Diamagnetism and the Landau bound combined

(a) A particle in the plane has H = Π² + V, where Π = p − A and ħ = 2m = 1. The field curl A is B = 9r/2 + 4, and V = 4r² − 1/(2r). Enclose its lowest energy E₀ over all angular momenta.
(b) As in (a), with V = 4r² − 1/r.

Bounds are rounded outwards (lower ones down, upper ones up). Gaps and percentages come from the rounded numbers as printed.

(a) As [Π₁, Π₂] = iB, Π² − B is a square. By the diamagnetic inequality also Π² ≥ div W − W² for any radial field W, with div W = W′ + W/r. Mixing them in shares θ and 1 − θ gives H ≥ U = V + θB + (1 − θ)(div W − W²).

θ = 0 with W = 3r/2 + 1/2 has
  U = 4r² − 1/(2r) + (−9r²/4 − 3r/2 + 11/4 + 1/(2r)) = 7r²/4 − 3r/2 + 11/4
  U − 17/7 = 7r²/4 − 3r/2 + 9/28 = (7/4)(r − 3/7)² ≥ 0
so E₀ ≥ 17/7 > 2.42.

θ = 1/2 with W = 5r/2 + 1 has
  U = 4r² − 1/(2r) + (1/2)(9r/2 + 4) + (1/2)(−25r²/4 − 5r + 4 + 1/r) = 7r²/8 − r/4 + 4
  U − 223/56 = 7r²/8 − r/4 + 1/56 = (7/8)(r − 1/7)² ≥ 0
so E₀ ≥ 223/56 > 3.98.

Upper bound. Take A azimuthal, of size 3r²/2 + 2r. Radial states see the potential 9r⁴/4 + 6r³ + 8r² − 1/(2r). The state ψ = e^(−a²r²/2) has ⟨rⁿ⁺²⟩/⟨rⁿ⟩ = (n + 2)/(2a²) and ⟨r⟩ = √π/(2a), and kinetic energy a². So ⟨H⟩ = a² + 9/(2a⁴) + 9√π/(2a³) + 8/a² − √π·a/2, which has a minimum near a = 2.11, and a = 11/5 gives E₀ ≤ 121/25 + 5625/29282 + 1125√π/2662 + 200/121 − 11√π/10 < 5.49.

So 3.98 ≤ E₀ ≤ 5.49, a gap of 23% of ⟨Π²⟩ (6.46). Numerically (uncertified) E₀ ≈ 5.432. On the same scale the lower bounds 2.42 and 3.98 miss it by 47% and 22%, and the upper by 0.90%.

(b) θ = 0 with W = r + 1 has
  U = 4r² − 1/r + (−r² − 2r + 1 + 1/r) = 3r² − 2r + 1
  U − 2/3 = 3r² − 2r + 1/3 = 3(r − 1/3)² ≥ 0
so E₀ ≥ 2/3 > 0.66.

θ = 1/3 with W = 3r/2 + 3/2 has
  U = 4r² − 1/r + (1/3)(9r/2 + 4) + (2/3)(−9r²/4 − 9r/2 + 3/4 + 3/(2r)) = 5r²/2 − 3r/2 + 11/6
  U − 8/5 = 5r²/2 − 3r/2 + 7/30 = (5/2)(r − 3/10)² + 1/120 ≥ 0
so E₀ ≥ 8/5 = 1.6.

Upper bound. Take A azimuthal, of size 3r²/2 + 2r. Radial states see the potential 9r⁴/4 + 6r³ + 8r² − 1/r. The state ψ = e^(−a²r²/2) has ⟨rⁿ⁺²⟩/⟨rⁿ⟩ = (n + 2)/(2a²) and ⟨r⟩ = √π/(2a), and kinetic energy a². So ⟨H⟩ = a² + 9/(2a⁴) + 9√π/(2a³) + 8/a² − √π·a, which has a minimum near a = 2.24, and a = 7/3 gives E₀ ≤ 49/9 + 729/4802 + 243√π/686 + 72/49 − 7√π/3 < 3.56.

So 1.60 ≤ E₀ ≤ 3.56, a gap of 28% of ⟨Π²⟩ (6.89). Numerically (uncertified) E₀ ≈ 3.399. On the same scale the lower bounds 0.66 and 1.60 miss it by 40% and 26%, and the upper by 2.3%.